Anticommuting sets for an Ising model with transverse fields on some sites on the complete bipartite graph of 2 + 3 sites

Each site has a spin ½ with Pauli matrices X, Y, Z, and a string is a product of these. Enclose the lowest eigenvalue E₀ of
  (a) H = Z₁Z₃ + 3Z₁Z₄ + Z₁Z₅ + 3Z₂Z₃ + Z₂Z₄ + Z₂Z₅ − 4X₁
  (b) H = −Z₁Z₃ − Z₁Z₄ − Z₁Z₅ − Z₂Z₃ − Z₂Z₄ − Z₂Z₅ − X₂
  (c) H = −2Z₁Z₃ − 2Z₁Z₄ − 2Z₁Z₅ − 2Z₂Z₃ − 2Z₂Z₄ − 2Z₂Z₅ − X₁ − X₂ − 3X₃

Bounds are rounded outwards (lower ones down, upper ones up). Percentages come from the rounded numbers as printed.

(a) Giving each term its own lowest eigenvalue, E₀ ≥ −14. These terms anticommute:
  Z₁Z₃ with X₁
  Z₁Z₄ with X₁
  Z₁Z₅ with X₁
A sum Σ aP of mutually anticommuting strings squares to Σ a², so it is at least −√(Σ a²). Splitting the terms into such groups,
  −4X₁ + 3Z₁Z₄ ≥ −√(16 + 9) = −5
  Z₁Z₃ + 3Z₂Z₃ + Z₂Z₄ + Z₁Z₅ + Z₂Z₅ ≥ −7 (term by term)
and E₀ ≥ −12.

Putting a = ⟨P⟩ gives Σ⟨P⟩² ≤ 1 on any such set. These inequalities can be added with weights, even where the sets overlap. The weighted sets
  4 × {Z₁Z₃, X₁}
  9 × {Z₂Z₃}
  12 × {Z₁Z₄, X₁}
  3 × {Z₂Z₄}
  4 × {Z₁Z₅, X₁}
  3 × {Z₂Z₅}
add up to 4⟨Z₁Z₃⟩² + 12⟨Z₁Z₄⟩² + 4⟨Z₁Z₅⟩² + 9⟨Z₂Z₃⟩² + 3⟨Z₂Z₄⟩² + 3⟨Z₂Z₅⟩² + 20⟨X₁⟩² ≤ 35. By Cauchy–Schwarz, with each squared coupling divided by its coefficient in that sum,
  ⟨H⟩² ≤ 35·(1/4 + 9/12 + 1/4 + 9/9 + 1/3 + 1/3 + 16/20) = 1561/12,
so E₀ ≥ −11.4055.

For an upper bound, take these blocks side by side (unnormalized, with Z = 1 on ↑):
  3|↑↓⟩ + |↓↓⟩ on sites 1 and 4, with ⟨X₁⟩ = 3/5, ⟨Z₁⟩ = 4/5, ⟨Z₄⟩ = −1, ⟨Z₁Z₄⟩ = −4/5
  |↑↓↓⟩ on sites 2, 3 and 5, with ⟨Z₂⟩ = 1, ⟨Z₃⟩ = ⟨Z₅⟩ = ⟨Z₂Z₃⟩ = ⟨Z₂Z₅⟩ = −1
A term's mean is the product of its parts' means in the blocks. This gives ⟨H⟩ = (4/5)·(−1) + 3·(−4/5) + (4/5)·(−1) + 3·(−1) − 1 − 1 − 4·(3/5) = −57/5 = −11.4.

Hence −11.4055 ≤ E₀ ≤ −11.4, a gap of 0.048% of the trial energy's depth below the spectrum's mean (at 0). Numerically (uncertified) E₀ ≈ −11.40312, so the upper bound has 57% of the slack.

(b) Term by term, E₀ ≥ −7. These terms anticommute:
  Z₂Z₃ with X₂
  Z₂Z₄ with X₂
  Z₂Z₅ with X₂
Grouping the terms,
  −X₂ − Z₂Z₃ ≥ −√(1 + 1) = −√2
  −Z₁Z₃ − Z₁Z₄ − Z₂Z₄ − Z₁Z₅ − Z₂Z₅ ≥ −5 (term by term)
and E₀ ≥ −5 − √2 ≥ −6.4143.

The weighted sets
  1 × {Z₁Z₃}
  1 × {Z₂Z₃, X₂}
  1 × {Z₁Z₄}
  1 × {Z₂Z₄, X₂}
  1 × {Z₁Z₅}
  1 × {Z₂Z₅, X₂}
add up to ⟨Z₁Z₃⟩² + ⟨Z₁Z₄⟩² + ⟨Z₁Z₅⟩² + ⟨Z₂Z₃⟩² + ⟨Z₂Z₄⟩² + ⟨Z₂Z₅⟩² + 3⟨X₂⟩² ≤ 6. By Cauchy–Schwarz,
  ⟨H⟩² ≤ 6·(1 + 1 + 1 + 1 + 1 + 1 + 1/3) = 38,
so E₀ ≥ −√38 ≥ −6.1645.

For an upper bound, take these blocks side by side:
  |↓↓⟩ on sites 1 and 3, with ⟨Z₁⟩ = ⟨Z₃⟩ = −1, ⟨Z₁Z₃⟩ = 1
  |↑↓↓⟩ + 6|↓↓↓⟩ on sites 2, 4 and 5, with ⟨X₂⟩ = 12/37, ⟨Z₂⟩ = −35/37, ⟨Z₄⟩ = ⟨Z₅⟩ = −1, ⟨Z₂Z₄⟩ = ⟨Z₂Z₅⟩ = 35/37
This gives ⟨H⟩ = −1 − (−1)·(−1) − (−1)·(−1) − (−35/37)·(−1) − 35/37 − 35/37 − 12/37 = −228/37 ≤ −6.1621.

Hence −6.1645 ≤ E₀ ≤ −6.1621, a gap of 0.039% of the trial energy's depth below the spectrum's mean (at 0). Numerically E₀ ≈ −6.16228, so the lower bound has 93% of the slack.

(c) Term by term, E₀ ≥ −17. These terms anticommute:
  Z₁Z₃ with X₁, X₃
  Z₁Z₄ with X₁
  Z₁Z₅ with X₁
  Z₂Z₃ with X₂, X₃
  Z₂Z₄ with X₂
  Z₂Z₅ with X₂
Grouping the terms,
  −X₁ − 2Z₁Z₃ ≥ −√(1 + 4) = −√5
  −X₂ − 2Z₂Z₄ ≥ −√(1 + 4) = −√5
  −3X₃ − 2Z₂Z₃ ≥ −√(9 + 4) = −√13
  −2Z₁Z₄ − 2Z₁Z₅ − 2Z₂Z₅ ≥ −6 (term by term)
and E₀ ≥ −6 − 2√5 − √13 ≥ −14.0777.

The weighted sets
  5 × {Z₁Z₃, X₃}
  5 × {Z₂Z₃, X₃}
  4 × {Z₁Z₄, X₁}
  4 × {Z₂Z₄, X₂}
  4 × {Z₁Z₅, X₁}
  4 × {Z₂Z₅, X₂}
add up to 5⟨Z₁Z₃⟩² + 4⟨Z₁Z₄⟩² + 4⟨Z₁Z₅⟩² + 5⟨Z₂Z₃⟩² + 4⟨Z₂Z₄⟩² + 4⟨Z₂Z₅⟩² + 8⟨X₁⟩² + 8⟨X₂⟩² + 10⟨X₃⟩² ≤ 26. By Cauchy–Schwarz,
  ⟨H⟩² ≤ 26·(4/5 + 4/4 + 4/4 + 4/5 + 4/4 + 4/4 + 1/8 + 1/8 + 9/10) = 351/2,
so E₀ ≥ −3√78/2 ≥ −13.2477.

For an upper bound, take these blocks side by side:
  7|↑⟩ + |↓⟩ on site 1, with ⟨X₁⟩ = 7/25, ⟨Z₁⟩ = 24/25
  7|↑⟩ + |↓⟩ on site 2, with ⟨X₂⟩ = 7/25, ⟨Z₂⟩ = 24/25
  3|↑⟩ + |↓⟩ on site 3, with ⟨X₃⟩ = 3/5, ⟨Z₃⟩ = 4/5
  |↑⟩ on site 4, with ⟨Z₄⟩ = 1
  |↑⟩ on site 5, with ⟨Z₅⟩ = 1
This gives ⟨H⟩ = −2·(24/25)·(4/5) − 2·(24/25) − 2·(24/25) − 2·(24/25)·(4/5) − 2·(24/25) − 2·(24/25) − 7/25 − 7/25 − 3·(3/5) = −13.112.

Hence −13.2477 ≤ E₀ ≤ −13.112, a gap of 1.0% of the trial energy's depth below the spectrum's mean (at 0). Numerically E₀ ≈ −13.1836, so the upper bound has 53% of the slack.